Order of two Bloch levels at Y in an orthorhombic lattice with space group Pmc2₁

A particle in the infinite continuum has H = −∇² + V, with

V = 0.1 C₁ + 0.05 C₂ − 0.1 C₃ − 0.1 C₄
C₁ = cos x
C₂ = cos y
C₃ = sin y cos z
C₄ = cos x sin y sin z

The coordinates are the phases bᵢ·r of the cell's reciprocal basis, so ∇² = ∂x² + 1.5∂y² + 0.5∂z², with energies in units of ħ²b₁²/2m. Reciprocal vectors G = (h, j, l) have integer entries, and |G|² = h² + 1.5j² + 0.5l².

At Bloch vector k = (0, 1/2, 0), sector A is even under (x, y, z) → (−x, y, z) and (x, −y, z + π). Sector B is even under (−x, y, z), and odd under (−x, −y, z + π). Bound their lowest levels, E_A and E_B, and Δ = E_B − E_A.

Bounds are rounded outwards (lower ones down, upper ones up), and each term in a sum's upper bound is rounded up. Percentages, and bounds on Δ for this V, come from the printed numbers.

Term by term V ≥ −(0.1×1 + 0.05×1 + 0.1×1 + 0.1×1) = −0.35, and subdividing the cell proves V ≥ v = −0.251.

Sector A has symmetrized waves of kinetic energy 0.375, 0.875, 0.875, …, of which seven are needed.

function | kinetic energy t | mean square
f₁ = cos(y/2) | 0.375 | 1/2
f₂ = sin(y/2) cos z | 0.875 | 1/4
f₃ = cos x cos(y/2) | 1.375 | 1/4
f₄ = cos x sin(y/2) sin z | 1.875 | 1/8
f₅ = cos(3y/2) | 3.375 | 1/2
f₆ = sin(3y/2) cos z | 3.875 | 1/4
f₇ = cos x sin(3y/2) sin z | 4.875 | 1/8

C₁f₁ = f₃
C₂f₁ = (1/2) f₁ + (1/2) f₅
C₃f₁ = (1/2) f₂ + (1/2) f₆
C₄f₁ = (1/2) f₄ + (1/2) f₇
Vf₁ = 0.025 f₁ − 0.05 f₂ + 0.1 f₃ − 0.05 f₄ + 0.025 f₅ − 0.05 f₆ − 0.05 f₇

So f₁ has energy θ = 0.375 + 0.025 = 0.4, and squared couplings (after normalization) w₂ = 0.05²/2 = 0.00125, w₃ = 0.1²/2 = 0.005, w₄ = 0.05²/4 = 0.000625, w₅ = 0.025² = 0.000625, w₆ = 0.05²/2 = 0.00125 and w₇ = 0.05²/4 = 0.000625. Orthogonal to f₁, H ≥ t + v ≥ 0.875 − 0.251 = 0.624. By the Schur complement, any E below 0.624 with Σ w/(t + v − E) ≤ θ − E is a lower bound. At E = 0.386 the sum is 0.00125/0.238 + 0.005/0.738 + 0.000625/1.238 + 0.000625/2.738 + 0.00125/3.238 + 0.000625/4.238 ≤ 0.0053 + 0.0068 + 0.0006 + 0.0003 + 0.0004 + 0.0002 = 0.0136, and θ − E = 0.014, so E_A ≥ 0.386. Temple's inequality, with variance Σw = 0.009375 and the second level at least 0.624, gives 0.4 − 0.009375/0.224 ≥ 0.358. V averages 0.025 in f₃, so f₁ + u f₃ has energy (0.4 + 0.1 u + 0.7 u²)/(1 + 0.5 u²), and u = −0.1 gives E_A ≤ 0.396.

Sector B starts at t = 0.375, 0.875, 0.875, …, of which seven are needed.

function | t | mean square
g₁ = sin(y/2) | 0.375 | 1/2
g₂ = cos(y/2) cos z | 0.875 | 1/4
g₃ = cos x sin(y/2) | 1.375 | 1/4
g₄ = cos x cos(y/2) sin z | 1.875 | 1/8
g₅ = sin(3y/2) | 3.375 | 1/2
g₆ = cos(3y/2) cos z | 3.875 | 1/4
g₇ = cos x cos(3y/2) sin z | 4.875 | 1/8

C₁g₁ = g₃
C₂g₁ = −(1/2) g₁ + (1/2) g₅
C₃g₁ = (1/2) g₂ − (1/2) g₆
C₄g₁ = (1/2) g₄ − (1/2) g₇
Vg₁ = −0.025 g₁ − 0.05 g₂ + 0.1 g₃ − 0.05 g₄ + 0.025 g₅ + 0.05 g₆ + 0.05 g₇

Here θ = 0.375 − 0.025 = 0.35, and w₂ = 0.05²/2 = 0.00125, w₃ = 0.1²/2 = 0.005, w₄ = 0.05²/4 = 0.000625, w₅ = 0.025² = 0.000625, w₆ = 0.05²/2 = 0.00125 and w₇ = 0.05²/4 = 0.000625. E must stay below 0.875 − 0.251 = 0.624. At E = 0.337 the sum is 0.00125/0.287 + 0.005/0.787 + 0.000625/1.287 + 0.000625/2.787 + 0.00125/3.287 + 0.000625/4.287 ≤ 0.0044 + 0.0064 + 0.0005 + 0.0003 + 0.0004 + 0.0002 = 0.0122, and θ − E = 0.013, so E_B ≥ 0.337. Temple's inequality, with variance Σw = 0.009375, gives 0.35 − 0.009375/0.274 ≥ 0.315. V averages −0.025 in g₃, so g₁ + u g₃ has energy (0.35 + 0.1 u + 0.675 u²)/(1 + 0.5 u²), and u = −0.1 gives E_B ≤ 0.346.

So far −0.059 ≤ Δ ≤ −0.04, which already puts B lower. Now let P project on a sector's n functions of least kinetic energy, listed above or not. Ritz's upper bound ignores the rest. Schur's lower bound keeps the couplings to them, but lowers V to −0.251 among them. Aronszajn's lowers W = V + 0.251 ≥ 0 to WP(PWP)⁻¹PW, and also bounds the second level, which Temple's inequality needs.

sector | n | Ritz (upper) | Schur | Aronszajn | Temple | (upper − best lower)/splitting | time
A | 1 | 0.400 | 0.386 | 0.387 | 0.358 | 26% | 5 ms
A | 3 | 0.3973 | 0.3891 | 0.3894 | 0.3789 | 16% | 5 ms
A | 8 | 0.39182 | 0.39103 | 0.39104 | 0.38621 | 1.6% | 6 ms
A | 21 | 0.3910947 | 0.3910929 | 0.3910930 | 0.3910738 | 0.0034% | 10 ms
A | 50 | 0.39109309 | 0.39109306 | 0.39109306 | 0.39109249 | 6.1×10⁻⁵% | 16 ms
B | 1 | 0.350 | 0.338 | 0.338 | 0.315 | 24% | 4 ms
B | 3 | 0.3478 | 0.3401 | 0.3404 | 0.3327 | 15% | 3 ms
B | 8 | 0.34235 | 0.34159 | 0.34160 | 0.33775 | 1.5% | 3 ms
B | 21 | 0.3416501 | 0.3416488 | 0.3416488 | 0.3416369 | 0.0026% | 5 ms
B | 50 | 0.34164891 | 0.34164888 | 0.34164888 | 0.34164843 | 6.1×10⁻⁵% | 7 ms

Hence −0.04944421 ≤ Δ ≤ −0.04944415, and B is lower. Among all the levels at this k (uncertified), E_A is band 2 and E_B is band 1.

First-order perturbation theory gives Δ = −0.05. Second order gives 0.4 − 0.00125/0.5 − 0.005/1 − 0.000625/1.5 − 0.000625/3 − 0.00125/3.5 − 0.000625/4.5 ≈ 0.391379 for A, which is provably too high, by about 0.58% of |Δ|. For B it gives 0.35 − 0.00125/0.5 − 0.005/1 − 0.000625/1.5 − 0.000625/3 − 0.00125/3.5 − 0.000625/4.5 ≈ 0.341379, which is provably too low, by about 0.55% of |Δ|.

With λV in place of V, second order predicts Δ ≈ −0.05 λ.

λ | predicted | certified Δ
−1 | 0.0500 | [0.0494, 0.0495]
0.25 | −0.0125 | [−0.0125, −0.0124]
0.5 | −0.0250 | [−0.0250, −0.0249]
1 | −0.0500 | [−0.0495, −0.0494]
2 | −0.100 | [−0.0956, −0.0955]
4 | −0.200 | [−0.166, −0.165]